A two-dimensional donor with Rashba and Dresselhaus couplings, in an in-plane Zeeman field

In effective atomic units, H = ½p² + ½σ_xp_y − 2.5σ_yp_x − ½σ_x − 1/r, with Pauli matrices σ. The Rashba and Dresselhaus constants are 1.5 and −1, with x along [110]. Enclose E, the lowest level with even parity under x → −x combined with σ_x, in the 2D continuum.

Bounds, including intermediate ones, are rounded outwards (lower ones down, upper ones up). Gaps and percentages come from the printed numbers.

Without the attraction, H₀ has the lowest band ½p² − √((½p_y − 0.5)² + (2.5p_x)²). At its minimum the spin makes an angle with the field whose cosine is 1/12, and the energy is E₀ = −2.5²/2 − 0.5²/12 = −151/48. Below, a label (m, spin) stands for its normalized projection on the mirror sector, so that m = 0 with ↑ has the spinor (|↑⟩ + |↓⟩)/√2.

Absorbing the coupling into a matrix gauge field costs at most (0.25 + 6.25)/2, so the diamagnetic inequality gives E ≥ −2 − 3.25 − 0.5 = −5.75. Giving 0.22p² to the attraction puts its lowest level in this sector, n = 1/2, at −2/0.44. Then the band of H₀ − 0.22p² starts at −2.5²/1.12 − 0.56·0.5²/12 ≥ −5.593. Together, E ≥ −10.139. From above, the trial function e^(−λr) with n, m, spin = 1/2, 0, ↑ has ⟨H⟩ = 0.5λ² − 2λ − 0.5, and λ = 2 gives E ≤ −2.5.

To prove E ≥ ε, show that H − ε has no negative eigenvalue. For a share t of the kinetic energy, write H − ε = [t(p² + λ²)/2 − 1/r] + W. The bracket is diagonal in the Sturmians, which are Coulomb functions with the common exponent λ and ⟨1/r⟩ = 1. Its entries are tλn − 1, with n = radial nodes + |m| + ½, so only the first few are negative. If W ≥ 0, then W ≥ WP(PWP)⁻¹PW for any projector P (Aronszajn), and with P on a few Sturmians that leaves a finite matrix. For one function φ, with w = ⟨s, Wφ⟩ on each Sturmian s, the determinant changes sign, so that one negative eigenvalue is lifted, if ⟨φ, Wφ⟩ + Σw²/(tλn − 1) < 0. Sturmians left out of a table have w = 0.

Take t = 0.33, λ = 3.5 and ε = −6.9. Then the band of H₀ − 0.165p² starts at −2.5²/1.34 − 0.67·0.5²/12 ≥ −4.67814. That is at least ε + tλ²/2 = −4.87875, so W ≥ 0. For the single Sturmian φ with n, m, spin = 1/2, 0, ↑,
  Wφ = [1.1725/r + 0.775 + ½σ_xp_y − 2.5σ_yp_x − ½σ_x]φ.
The table has each operator's element between s and φ at λ = 1. By scaling, w is their sum with the weights 0.775/3.5 ≈ 0.22143, 0.5, −2.5 and −0.5/3.5 ≈ −0.14286, plus 1.1725 for s = φ.
s (n, m, spin) | overlap | σ_xp_y | σ_yp_x | σ_x | w | tλn − 1 | w²/(tλn − 1)
1/2, 0, ↑ | 1/2 | 0 | 0 | 1/2 | 1.212 | −0.4225 | −3.477
3/2, 0, ↑ | −1/2 | 0 | 0 | −1/2 | −0.03929 | 0.7325 | 0.0021
3/2, 1, ↑ | 0 | √2/4 | √2/4 | 0 | −0.7071 | 0.7325 | 0.6826
3/2, 1, ↓ | 0 | √2/4 | −√2/4 | 0 | 1.061 | 0.7325 | 1.537
The last column and ⟨φ, Wφ⟩ = 1.212 add up to −0.043 < 0. That lifts the bracket's only negative entry, so E ≥ −6.9.

A mixture φ = Σ c·s does better, at t = 0.29, λ = 3 and ε = −5.95. Then the band of H₀ − 0.145p² starts at −2.5²/1.42 − 0.71·0.5²/12 ≥ −4.41621. That covers ε + tλ²/2 = −4.645. With ⟨X⟩ for ⟨s, Xφ⟩ at λ = 3,
  w = ⟨s, Wφ⟩ = 2.13·n·c + 1.45⟨1⟩ + 0.5⟨σ_xp_y⟩ − 2.5⟨σ_yp_x⟩ − 0.5⟨σ_x⟩.
s (n, m, spin) | c | ⟨1⟩ | ⟨σ_xp_y⟩ | ⟨σ_yp_x⟩ | ⟨σ_x⟩ | w | tλn − 1 | w²/(tλn − 1)
1/2, 0, ↑ | 15 | 2.5000 | −0.35355 | 1.7678 | 2.5000 | 13.754 | −0.565 | −334.82
3/2, 0, ↑ | 0 | −2.5000 | 0 | 0 | −2.5000 | −2.3750 | 0.305 | 18.494
3/2, 1, ↑ | 2 | 1.0000 | 5.3033 | 5.3033 | −1.5000 | −2.0166 | 0.305 | 13.333
3/2, 1, ↓ | −3 | −1.5000 | 5.3033 | −5.3033 | 1.0000 | 3.6499 | 0.305 | 43.678
5/2, 0, ↑ | 0 | 0 | 0.353553 | −1.76777 | 0 | 4.5962 | 1.175 | 17.979
5/2, 1, ↑ | 0 | −0.57735 | 0 | 0 | 0.86603 | −1.2702 | 1.175 | 1.37
5/2, 1, ↓ | 0 | 0.86603 | 0 | 0 | −0.57735 | 1.5444 | 1.175 | 2.0299
5/2, 2, ↑ | 0 | 0 | −2.5981 | −2.5981 | 0 | 5.1962 | 1.175 | 22.979
5/2, 2, ↓ | 0 | 0 | 1.73205 | −1.73205 | 0 | 5.1962 | 1.175 | 22.979
Here Σ cw = 191.3 and the last column sums to −192.0. Their total is negative, so E ≥ −5.95.

Now P takes all Sturmians with n ≤ N. The upper bound is Rayleigh–Ritz's in the same shells, with its own λ, and both are checked in interval arithmetic.
N | functions | λ | t | lower | upper | gap/binding | seconds, given λ
1/2 | 1 | 3.5 | 0.33 | −6.9 | −2.5 | 2.0 | 0.009
3/2 | 4 | 3.5 | 0.25 | −5.77 | −4.59 | 0.55 | 0.009
5/2 | 9 | 3.5 | 0.227 | −5.46 | −5.11 | 0.16 | 0.01
9/2 | 25 | 3.5 | 0.215 | −5.321 | −5.296 | 0.012 | 0.01
13/2 | 49 | 3.5 | 0.214 | −5.31088 | −5.30933 | 7.2e-4 | 0.02
19/2 | 100 | 3.5 | 0.214 | −5.3102800 | −5.310258 | 1.0e-5 | 0.03
27/2 | 196 | 3.5 | 0.21 | −5.310271890 | −5.310271817 | 3.4e-8 | 0.04
The binding energy obeys 2.164438483 ≤ E₀ − E ≤ 2.164438557, and relative gaps use its lower end. The earlier lower bounds fall short of the best upper one by 20% (diamagnetic inequality), 223% (shared kinetic energy), 73% (one-function projection) and 30% (mixture).

Perturbation theory from −2 adds −0.5 at first order, and −3.25 (|m| = 1) at second order. Its total, −5.750, is below the best lower bound by 20% of the binding energy.

Keeping only the lowest angular momenta, at N = 13/2 and the same λ, with t searched afresh:
max abs(m) | its weight in ψ at N = 27/2 (uncertified) | lower | upper
0 | 0.5740 | −6.7 | −2.4
1 | 0.3105 | −5.72 | −4.75
2 | 0.0886 | −5.44 | −5.18
3 | 0.0202 | −5.336 | −5.281
4 | 0.0051 | −5.3166 | −5.3028

The best Ritz function's moments (uncertified), with the first trial's in brackets, are ⟨1/r⟩ ≈ 4.27 (4.00), ⟨r⟩ ≈ 0.466 (0.500), ⟨σ_xp_y⟩ ≈ −0.165 (0), ⟨σ_yp_x⟩ ≈ 2.37 (0) and ⟨σ_x⟩ ≈ 0.347 (1.00).

Varying a factor on the coupling:
factor | E₀ | binding at least | at most
0.3 | −443/864 | 2.2110 | 2.2111
0.7 | −1.574 | 2.2373 | 2.2374
1 | −151/48 | 2.1644 | 2.1645
1.4 | −6.136 | 2.1053 | 2.1054
So the binding energy isn't monotonic in it.

The sector's lowest level of H + gσ_x is concave in g, and its slope is the mean ⟨σ_x⟩. So the chords between lower bounds at ±g and E ≤ −5.310271817 enclose that mean.
g | lower at g | lower at −g | mean ≥ | ≤
0.1 | −5.276433834 | −5.345907268 | 0.338 | 0.357
0.01 | −5.306806772 | −5.313754981 | 0.3465 | 0.3484
0.002 | −5.309577427 | −5.310967071 | 0.34719 | 0.34763